A strict-correlation bound on the ground state of two electrons hopping on 6 sites of a Lieb lattice

A finite lattice model has two spin-polarized electrons, at most one per site. The sites are A (1,0), B (1,1), C (1,2), D (0,3), E (1,3), F (1,4):

    A
    B
    C
  D E
    F

The Coulomb pair energy 36/r is rounded to w = 36, 25, 18, 16, 12, 11, 9 at squared distances r² = 1, 2, 4, 5, 9, 10, 16. An attraction −w to F (−50 on the site itself) gives the rounded site energies v = A −9, B −12, C −18, D −25, E −36, F −50. With n_i counting the particles on site i, the Hamiltonian is Ĥ = T + Σ v_i n_i + W, where W is the total repulsion and T hops with amplitude −t = −10 along the bonds AB, BC, CE, DE, EF. E₀ is its lowest eigenvalue.

Bounds are rounded outwards (lower ones down, upper ones up). Gaps come from the printed numbers.

The pair energies are
   B  C  D  E  F
A 36 18 11 12  9
B    36 16 18 12
C       25 36 18
D          36 25
E             36

Upper bounds. Without hopping, a best configuration (list of occupied sites) is AF, with repulsion 9 and site energy −59, so E₀ ≤ −50. A trial vector from diagonalizing 15 states gives E₀ ≤ −70.368, with ⟨n⟩ = A 0.17, B 0.38, C 0.30, D 0.04, E 0.24, F 0.87. Gaps are relative to the 20.368 that hopping gains.

Lower bounds. For any potential u, Ĥ = (T + Σ (v_i + u_i) n_i) + (W − Σ u_i n_i). The first part describes free fermions, and is at least the sum of its lowest filled levels, which are rounded down here. The second is classical, and is at least its minimum over the 15 configurations.
1. Take u = 0. The filled levels sum to −56.739 − 39.367 = −96.106. The classical minimum is 9, at AF. So E₀ ≥ −87.106 (gap 82%).
2. Take u = −v, which leaves bare hopping. The filled levels sum to −19.022 − 11.756 = −30.778. The classical minimum is 9 − 59 = −50, at AF (tied with BF, CF, DF and EF). So E₀ ≥ −80.778 (gap 51%).
3. Take the mean field of the trial occupations, Σ_{j≠i} w_ij ⟨n_j⟩, rounded and shifted: u = (9, 11, 21, 25, 31, 0). The filled levels sum to −52.299 − 17.208 = −69.507. The classical minimum is 12 − 40 = −28, at AE. So E₀ ≥ −97.507 (gap 133%).
4. Maximize over u, which is Kohn–Sham theory with the strictly correlated functional, and round: u = (0, 5, 11, 18, 29, 24). The filled levels sum to −32.151 − 22.382 = −54.533. The classical minimum is 12 − 29 = −17, at AE (tied with BF, CF, DF and EF). So E₀ ≥ −71.533 (gap 5.7%).

Before u is rounded, mixtures of the free ground states and of the classical minima share one density, A 0.22, B 0.40, C 0.30, D 0.05, E 0.26, F 0.78 (uncertified; rounding makes them total 2.01). The determinant of the filled levels is itself a trial state, with energy at most −69.7. The gap of 1.165 has two sources: the trial vector lies 0.342 above step 4's sum of levels and 0.823 above its classical minimum. Eight of the vector's likeliest configurations are
configuration | repulsion W | Σu | W − Σu above its minimum | probability
BF | 12 | 29 | 0 | 0.309
CF | 18 | 35 | 0 | 0.268
AF | 9 | 24 | 2 | 0.134
EF | 36 | 53 | 0 | 0.119
BE | 18 | 34 | 1 | 0.062
AE | 12 | 29 | 0 | 0.036
DF | 25 | 42 | 0 | 0.035
CE | 36 | 40 | 13 | 0.024

Changing the hopping, with u optimized anew and each gap relative to that hopping's gain:
t | E₀ ≥, with u = 0 | E₀ ≥, best u | E₀ ≤ | gap
1 | −77.2 | −51.7753 | −51.7629 | 0.70%
2 | −77.6 | −53.6344 | −53.5871 | 1.3%
8 | −84.1 | −66.59 | −65.80 | 5.0%
10 | −87.2 | −71.533 | −70.368 | 5.7%
20 | −107.0 | −98.45 | −96.17 | 4.9%
80 | −285.5 | −278.34 | −275.96 | 1.1%